Two-dimensional He⁺ in a trap and in an electric field of 10, odd in x: a lower bound from the local energy, built term by term

An electron moves in the xz plane at distance r from a nucleus of charge 2 fixed at the origin. A harmonic trap of frequency 3 is centred on the origin. An electric field of 10 is parallel to z. E is the lowest level that is odd in x. In atomic units
  H = −∇²/2 + V, with V = −2/r + 10z + 9r²/2.
A large variational calculation gives E ≈ −1.34462 (computed). The task is to prove a lower bound without a basis set.

The configurations are |z| ≤ r. The lowest state is unique and has no nodes beyond those that its symmetry forces, so it is χ times a function of r and z, where χ = x. As ∇²χ = 0, ∇²(χf) = χΔf, where Δf = ∇²f + 2∇χ·∇f/χ. Then
  |∇r|² = 1, |∇z|² = 1, ∇r·∇z = z/r, Δr = 3/r, Δz = 0.

The local energy of φ = χ exp(−S) is
  W = Hφ/φ = V + ΔS/2 − |∇S|²/2.
For any state ψ of this form, integration by parts gives ⟨ψ|H − W|ψ⟩ = ∫|∇ψ − ψ∇φ/φ|²/2 ≥ 0, so E ≥ inf W (Barta's inequality). Here S must be finite inside the region. It may have cusps, but no kink across a line, which would add a delta function to W. W is concave in the coefficients of S, so optimizing them is a convex problem with one constraint for each configuration, and only a few constraints are active. Adding a multiple of f to S changes W at the rate Δf/2 − ∇S·∇f. It can raise the best bound by at most its coefficient times the sum of these rates, weighted by the active constraints' Lagrange multipliers. Limits are for ε → 0⁺. Where W diverges, the constraint is that its leading coefficient is not negative, and the rates are those of that coefficient. The rates use the printed coefficients. Multipliers and optimized values are only computed. The multipliers add up to 1, apart from those where W diverges, and negligible ones are left out. “Proved” means that W ≥ the bound, with its denominators cleared, was verified rigorously for all configurations by Bernstein subdivision. Proved bounds are rounded down, and the gaps and their percentages come from the bounds and E as printed.

Start with S = αr + βz, for which
  W = (3α − 4)/(2r) − α²/2 − β²/2 − αβz/r + 10z + 9r²/2.
With β = 2.3 and α = 3, E ≥ −3.8 is proved, which leaves a gap of 2.5 to the computed E.
At the optimum, the active constraints are:
  (1) r = 1.3, z = −1.3 (along −z): W = −α²/2 + αβ − β²/2 + 15α/13 − 18027/2600, multiplier 0.87
  (2) r = 0.44, z = 0.44 (along +z): W = −α²/2 − αβ − β²/2 + 75α/22 + 9979/13750, multiplier 0.13
Constraint (1) lies on r = ℓ, z = −ℓ for some ℓ, where
  W = (3α − 4)/(2ℓ) − (α − β)²/2 − 10ℓ + 9ℓ²/2.

Each new term comes from a scan of simple ones, with constants sized from the variational wave function. Every candidate in turn is added, with all the coefficients roughly optimized, and one is picked by how much of the gap it closes, with a penalty for a long Δf. The other candidates shown are sampled afterwards, favouring those that gain, but leaving out any that beat it or nearly tie. Pairs of the candidates shown are tried too, though some may be skipped. A pair is kept only if it looks clearly better than those tried that include the term picked and have no tiny coefficient. The search also tries dropping a term that it added earlier, or changing any constant in it. These tries are reported only when they are adopted.

Round 1. About 50 candidates are tried for a term γf, including these:
  f = r² − z², Δf = 6.
  f = z/(0.5 + r), Δf = 2z/(0.5 + r)³ − 5z/(r(0.5 + r)²).
  f = ln(1 + r² − z²), Δf = 6/(1 + r² − z²) − 4r²/(1 + r² − z²)² + 4z²/(1 + r² − z²)².
  f = z²/(0.5 + r)², Δf = 2/(0.5 + r)² − 14z²/(r(0.5 + r)³) + 6z²/(0.5 + r)⁴.
  f = 1/(0.5 + r + z), Δf = −3/(r(0.5 + r + z)²) + 4/(0.5 + r + z)³ + 4z/(r(0.5 + r + z)³).
Two more from the sample are left out, because their weighted sums of rates are unreliable.
With all the coefficients optimized again:
  f | rates at (1), (2) | weighted sum | best γ | bound
  r² − z² | 3, 3 | 3 | 1.0 | −2.64
  z/(0.5 + r) | 0.66, −5.3 | −0.11 | no gain (meaning under about 1% of what is left to gain)
  ln(1 + r² − z²) | 3, 3 | 3 | 0.40 | −2.83
  z²/(0.5 + r)² | −0.92, −4.6 | −1.4 | −1.0 | −2.68
  1/(0.5 + r + z) | −4.6, 5.3 | −3.3 | −0.29 | −3.09
Keep r² − z², so that S = αr + βz + γ(r² − z²).
With γ = 0.7, β = 1.8 and α = 2, E ≥ −2.68 is proved, which leaves a gap of 1.3.
At the optimum, the active constraint is:
  (1) r = 1.198, z = −0.982 (at 145° to +z): multiplier 1

Round 2. About 50 candidates are tried for a term δf, including these:
  f = rz, Δf = 5z/r.
  f = 1/(0.5 + r + z).
  f = z³/r, Δf = 6z/r − 7z³/r³.
  f = z³/(0.5 + r), Δf = 6z/(0.5 + r) − 9z³/(r(0.5 + r)²) + 2z³/(0.5 + r)³.
  f = ln(1 + r² − z²).
  f = z³/(3 + r), Δf = 6z/(3 + r) − 9z³/(r(3 + r)²) + 2z³/(3 + r)³.
One more from the sample is left out, because its weighted sum of rates is unreliable.
With all the coefficients optimized again:
  f | rate at (1) | best δ | bound
  rz | −1.2 | −0.63 | −2.16
  1/(0.5 + r + z) | 0.95 | 0.070 | −2.58
  z³/r | −1.6 | −0.34 | −2.30
  z³/(0.5 + r) | −1.3 | −0.65 | −2.12
  ln(1 + r² − z²) | −0.36 | −0.20 | −2.57
  z³/(3 + r) | −0.68 | −1.5 | −1.86
Keep z³/(3 + r), so that S = αr + βz + γ(r² − z²) + δz³/(3 + r).
With δ = −1.48, γ = 1.07, β = 1.95 and α = 1.34, E ≥ −1.87 is proved, which leaves a gap of 0.53.
At the optimum, the active constraints are:
  (1) r = 1.118, z = −0.668 (at 127° to +z): multiplier 0.556
  (2) r = 1.3, z = −1.3 (along −z): multiplier 0.44
  (3) r = 0.02, z = 0.02 (along +z): multiplier 0.004
  (4) r = 1.03/ε, z = 0.97/ε (far away, at 20° to +z): the coefficient of 1/ε² in W, multiplier 0.03
Constraint (3) lies on r = ℓ, z = ℓ for some ℓ, where
  W = (3α − 4)/(2ℓ) + 3γ + 10ℓ + 9ℓ²/2 + 3δℓ/(3 + ℓ) − 9δℓ²/(2(3 + ℓ)²) + δℓ³/(3 + ℓ)³ − (α + β + 3δℓ²/(3 + ℓ) − δℓ³/(3 + ℓ)²)²/2.

Round 3. About 45 candidates are tried for a term ηf, including these:
  f = 1/(0.5 + r − z), Δf = −3/(r(0.5 + r − z)²) + 4/(0.5 + r − z)³ − 4z/(r(0.5 + r − z)³).
  f = ln(0.2 + r² − z²), Δf = 6/(0.2 + r² − z²) − 4r²/(0.2 + r² − z²)² + 4z²/(0.2 + r² − z²)².
  f = ln(3 + z²), Δf = 2/(3 + z²) − 4z²/(3 + z²)².
  f = ln(0.5 + r²), Δf = 8/(0.5 + r²) − 4r²/(0.5 + r²)².
  f = ln(1 + z²), Δf = 2/(1 + z²) − 4z²/(1 + z²)².
With all the coefficients optimized again:
  f | rates at (1), (2), (3), (4) | weighted sum | best η | bound
  1/(0.5 + r − z) | 0.26, 0.21, −300, 0 | −0.96 | −0.071 | −1.84
  ln(0.2 + r² − z²) | −3.9, 15, 15, 0 | 4.5 | 0.012 | −1.84
  ln(3 + z²) | 0.48, −0.47, 0.29, 0 | 0.061 | 0.78 | −1.84
  ln(0.5 + r²) | −1.1, −0.017, 7.7, 0 | −0.59 | −1.1 | −1.56
  ln(1 + z²) | 0.896, −1.02, 0.867, 0 | 0.053 | 0.29 | −1.85
Keep ln(0.5 + r²), so that S = αr + βz + γ(r² − z²) + δz³/(3 + r) + η ln(0.5 + r²).
With η = −1.1, δ = −1.47, γ = 1.1, β = 1.88 and α = 2.62, E ≥ −1.58 is proved, which leaves a gap of 0.24.
At the optimum, the active constraints are:
  (1) r = 0.738, z = −0.568 (at 140° to +z): multiplier 0.4
  (2) r = 1.341, z = −0.759 (at 124° to +z): multiplier 0.3
  (3) r = 1.5, z = −1.5 (along −z): multiplier 0.3
  (4) r = 1.03/ε, z = 0.97/ε (far away, at 20° to +z): the coefficient of 1/ε² in W, multiplier 0.0018

Round 4. About 45 candidates are tried for a term ζf, including these:
  f = rz.
  f = r²/(3 + r), Δf = 8/(3 + r) − 7r/(3 + r)² + 2r²/(3 + r)³.
  f = ln(3 + z²).
  f = ln(0.1 + r + z), Δf = 3/(r(0.1 + r + z)) − 2/(0.1 + r + z)² − 2z/(r(0.1 + r + z)²).
  f = z/(3 + r), Δf = 2z/(3 + r)³ − 5z/(r(3 + r)²).
  f = z²/(5 + r²), Δf = 2/(5 + r²) − 16z²/(5 + r²)² + 8r²z²/(5 + r²)³.
  f = z², Δf = 2.
With all the coefficients optimized again:
  f | rates at (1), (2), (3), (4) | weighted sum | best ζ | bound
  rz | −2.1, −0.21, 2, 5.1 | −0.29 | −0.20 | −1.537
  r²/(3 + r) | 0.70, −0.65, −0.18, 0 | 0.031 | 1.9 | −1.539
  ln(3 + z²) | 0.48, 0.43, −0.83, 0 | 0.072 | 0.79 | −1.528
  ln(0.1 + r + z) | −0.26, −3.9, 10, 0 | 1.7 | 0.012 | −1.555
  z/(3 + r) | −0.081, −0.17, 0.33, 0 | 0.016 | 2.2 | −1.545
  z²/(5 + r²) | 0.251, 0.271, −0.579, 0 | 0.008 | no gain
  z² | 1.8, 1.8, −3.5, 5.5 | 0.22 | 0.43 | −1.485
Keep z², so that S = αr + βz + γ(r² − z²) + δz³/(3 + r) + η ln(0.5 + r²) + ζz².
With ζ = 0.42, η = −0.9, δ = −0.93, γ = 1.18, β = 2.187 and α = 2.176, E ≥ −1.488 is proved, which leaves a gap of 0.14.
At the optimum, the active constraints are:
  (1) r = 1.38, z = −1.38 (along −z): multiplier 0.41
  (2) r = 1.403, z = −0.857 (at 128° to +z): multiplier 0.34
  (3) r = 0.59, z = −0.41 (at 134° to +z): multiplier 0.22
  (4) r = 0.22, z = 0.22 (along +z): multiplier 0.03

Round 5. About 40 candidates are tried for a term κf, including these:
  f = rz.
  f = z/(0.5 + r).
  f = z³/(3 + r)³, Δf = 6z/(3 + r)³ − 27z³/(r(3 + r)⁴) + 12z³/(3 + r)⁵.
  f = ln(5 + r²), Δf = 8/(5 + r²) − 4r²/(5 + r²)².
  f = 1/(2 + r − z), Δf = −3/(r(2 + r − z)²) + 4/(2 + r − z)³ − 4z/(r(2 + r − z)³).
The rates are left out, because not all their weighted sums are reliable.
With all the coefficients optimized again:
  f | best κ | bound
  rz | no gain
  z/(0.5 + r) | −0.36 | −1.451
  z³/(3 + r)³ | 2.8 | −1.476
  ln(5 + r²) | −1.2 | −1.463
  1/(2 + r − z) | −4.3 | −1.358
Keep 1/(2 + r − z), so that S = αr + βz + γ(r² − z²) + δz³/(3 + r) + η ln(0.5 + r²) + ζz² + κ/(2 + r − z).
With κ = −4.26, ζ = 1.46, η = −0.19, δ = 0.006, γ = 1.452, β = 3.3278 and α = 0.3756, E ≥ −1.3579 is proved, which leaves a gap of 0.013.
At the optimum, the active constraints are:
  (1) r = 1.21, z = −1.21 (along −z): multiplier 0.61
  (2) r = 1.7, z = −0.3 (at 100° to +z): multiplier 0.13
  (3) r = 0.35, z = −0.01 (at 92° to +z): multiplier 0.09
  (4) r = 1.489, z = −1.031 (at 134° to +z): multiplier 0.09
  (5) r = 0.9, z = −0.9 (along −z): multiplier 0.08

Round 6. The term z³/(3 + r) now adds little, as the others alone can reach −1.3579.
Drop it, so that S = αr + βz + γ(r² − z²) + η ln(0.5 + r²) + ζz² + κ/(2 + r − z).
With κ = −4.26, ζ = 1.46, η = −0.18, γ = 1.455, β = 3.3255 and α = 0.3557, E ≥ −1.3583 is proved, which leaves a gap of 0.014.
At the optimum, the active constraints are:
  (1) r = 1.24, z = −1.24 (along −z): multiplier 0.62
  (2) r = 1.635, z = −0.465 (at 107° to +z): multiplier 0.18
  (3) r = 0.9, z = −0.9 (along −z): multiplier 0.11
  (4) r = 0.36, z = −0.02 (at 93° to +z): multiplier 0.09

Round 7. About 40 candidates are tried for a term δf, including these:
  f = rz.
  f = z²/(3 + r), Δf = 2/(3 + r) − 7z²/(r(3 + r)²) + 2z²/(3 + r)³.
  f = z³/(1 + r)³, Δf = 6z/(1 + r)³ − 27z³/(r(1 + r)⁴) + 12z³/(1 + r)⁵.
  f = z³/(0.5 + r).
With all the coefficients optimized again:
  f | rates at (1), (2), (3), (4) | weighted sum | best δ | bound
  rz | −0.38, −1.3, −2.5, −0.99 | −0.83 | −0.010 | −1.3517
  z²/(3 + r) | −0.41, 0.56, 0.063, 0.33 | −0.12 | −0.070 | −1.3524
  z³/(1 + r)³ | 0.45, −0.15, 0.27, −0.025 | 0.28 | 0.039 | −1.3539
  z³/(0.5 + r) | 1.5, −1.2, −0.33, −0.073 | 0.67 | 0.0031 | −1.3564
Keep rz, so that S = αr + βz + γ(r² − z²) + η ln(0.5 + r²) + ζz² + κ/(2 + r − z) + δrz.
With δ = −0.01, κ = −4.44, ζ = 1.475, η = −0.132, γ = 1.465, β = 3.3616 and α = 0.2523, E ≥ −1.3521 is proved, which leaves a gap of 0.0075.

In all, S = 0.2523r + 3.3616z + 1.465(r² − z²) − 0.132 ln(0.5 + r²) + 1.475z² − 4.44/(2 + r − z) − 0.01rz
gives E ≥ −1.3521. The gap is 0.30% of the first one. Optimized, all the terms give −1.3517, and leaving out one that was added earlier would give:
  without r² − z²: −2.16
  without ln(0.5 + r²): −1.407
  without z²: −1.75
  without 1/(2 + r − z): −1.67